Quantum Max Cut on a graph with 10 vertices and 20 edges

On 10 qubits, hᵢⱼ = (1 − SWAPᵢⱼ)/2 projects on a singlet. Bound the top eigenvalue λ of Σ hᵢⱼ over the 20 edges 1–2, 1–3, 1–6, 2–3, 2–5, 2–7, 3–4, 3–5, 4–5, 4–7, 4–9, 5–6, 5–10, 6–7, 6–8, 7–8, 7–10, 8–9, 8–10, 9–10.

Bounds are rounded outwards (lower ones down, upper ones up). Percentages come from the printed bounds, and the share of λ that the matching achieves is rounded down.

Any state's score bounds λ from below. A maximum cut, {1,3,5,7,8,9} | {2,4,6,10}, misses 1–3, 3–5, 7–8, 8–9, and scores 16/2 as a product state. Singlets on the matching 1–3, 2–7, 4–9, 5–10, 6–8 leave 1/4 on the other edges, and score 5 + 15/4 = 8.75.

From above, a star of d edges has Σh ≤ (d+1)/2, so the positive parts of 2⟨h⟩ − 1 form a fractional matching. Its dual, yᵢ + yⱼ ≥ 1 with y = 1/2 on every vertex, gives λ ≤ (20 + 5)/2 = 12.5.

Squares of Hermitian operators are nonnegative, and expand by h² = h and {hᵢⱼ, hᵢₖ} = (hᵢⱼ + hᵢₖ − hⱼₖ)/2. Images are under (1 9)(2 10)(3 8)(4 6)(5 7).
  (2 − (h₁,₂ + h₁,₃ + h₁,₆))² = 4 − 2(h₁,₂ + h₁,₃ + h₁,₆) − 0.5(h₂,₃ + h₂,₆ + h₃,₆), weight 16, 2 images
  (6 − 3(h₂,₅ + h₅,₁₀) − 2h₃,₅ − (h₄,₅ + h₅,₆))² = 36 − 16.5(h₂,₅ + h₅,₁₀) − 12h₃,₅ − 6.5(h₄,₅ + h₅,₆) − 3(h₂,₃ + h₃,₁₀) − 1.5(h₂,₄ + h₂,₆ + h₄,₁₀ + h₆,₁₀) − 4.5h₂,₁₀ − (h₃,₄ + h₃,₆) − 0.5h₄,₆, weight 4, 2 images
  (9 − 4(h₂,₅ + h₅,₁₀) − 3h₃,₅ − 2(h₄,₅ + h₅,₆))² = 81 − 34(h₂,₅ + h₅,₁₀) − 27h₃,₅ − 19(h₄,₅ + h₅,₆) − 6(h₂,₃ + h₃,₁₀) − 4(h₂,₄ + h₂,₆ + h₄,₁₀ + h₆,₁₀) − 8h₂,₁₀ − 3(h₃,₄ + h₃,₆) − 2h₄,₆, weight 2, 2 images
  (10 − 5(h₁,₆ + h₆,₈) − 3h₅,₆ − 2h₆,₇)² = 100 − 50(h₁,₆ + h₆,₈) − 33h₅,₆ − 23h₆,₇ − 7.5(h₁,₅ + h₅,₈) − 5(h₁,₇ + h₇,₈) − 12.5h₁,₈ − 3h₅,₇, weight 2, 2 images
  (3 − 2(h₁,₂ + h₁,₃ + h₂,₃))² = 9 − 6(h₁,₂ + h₁,₃ + h₂,₃), weight 17, 2 images
  (3 − 2(h₃,₄ + h₃,₅ + h₄,₅))² = 9 − 6(h₃,₄ + h₃,₅ + h₄,₅), weight 4, 2 images
The weighted sum is ≥ 0, with constant 2×16×4 + 2×4×36 + 2×2×81 + 2×2×100 + 2×17×9 + 2×4×9 = 1518. Dropping non-edges, each coefficient of −h should reach 134:
  1–2, 9–10: 16×2 + 17×6 = 134
  1–3, 8–9: 16×2 + 17×6 = 134
  1–6, 4–9: 16×2 + 2×50 = 132, short by 2 each
  2–3, 8–10: 16×0.5 + 4×3 + 2×6 + 17×6 = 134
  2–5, 7–10: 4×16.5 + 2×34 = 134
  2–7, 5–10: 4×16.5 + 2×34 = 134
  3–4, 6–8: 4×1 + 2×3 + 2×50 + 4×6 = 134
  3–5, 7–8: 4×12 + 2×27 + 2×5 + 4×6 = 136
  4–5, 6–7: 4×6.5 + 2×19 + 2×23 + 4×6 = 134
  4–7, 5–6: 4×6.5 + 2×19 + 2×33 = 130, short by 4 each
Since h ≤ 1, λ ≤ (1518 + 12)/134 < 11.4180.

Diagonalization certifies 10.56386 ≤ λ ≤ 10.56387. Measured from the lower end, the stars are 18% off and these squares 8.1%. At level k of a hierarchy, a semidefinite program finds the best sum of squares of degree-k polynomials in Paulis or swaps:
  Pauli level 1 (25 moments): λ ≤ 15.1827, 44% off
  swap level 1 (355 moments): λ ≤ 10.7324, 1.6% off
  Pauli level 2 (355 moments, 0.2 s): λ ≤ 10.6265, 0.59% off
  swap level 1 plus products of two edges (1826 moments, 5 s): λ ≤ 10.56387, <0.001% off

Uncertified ⟨h⟩ at swap level 1 (in brackets, the top eigenstate), for one edge of each symmetry class: 0.49 (0.49) on 1–2, 0.58 (0.55) on 1–3, 0.71 (0.71) on 1–6, 0.37 (0.34) on 2–3, 0.61 (0.63) on 2–5, 0.69 (0.68) on 2–7, 0.61 (0.57) on 3–4, 0.35 (0.33) on 3–5, 0.44 (0.44) on 4–5, 0.52 (0.53) on 4–7.

Total spin 5 scores 0. For each lower total spin S, the top eigenvalue, and its bound from swap level 1 with ⟨hS²⟩ = S(S+1)⟨h⟩ imposed:
  S = 4, irrep [9,1], dimension 10 − 1 = 9: x/2 ≈ 3.781, where x² − 11x + 26 = 0; bound 3.781
  S = 3, irrep [8,2], dimension 45 − 10 = 35: 6.635; bound 6.759
  S = 2, irrep [7,3], dimension 120 − 45 = 75: 8.628; bound 8.890
  S = 1, irrep [6,4], dimension 210 − 120 = 90: 10.073; bound 10.258
  S = 0, irrep [5,5], dimension 252 − 210 = 42: 10.564; bound 10.689
Only S = 0 has a bound reaching λ.

By the printed squares alone, the matching achieves 8.75/11.4180 ≥ 76.6% of λ.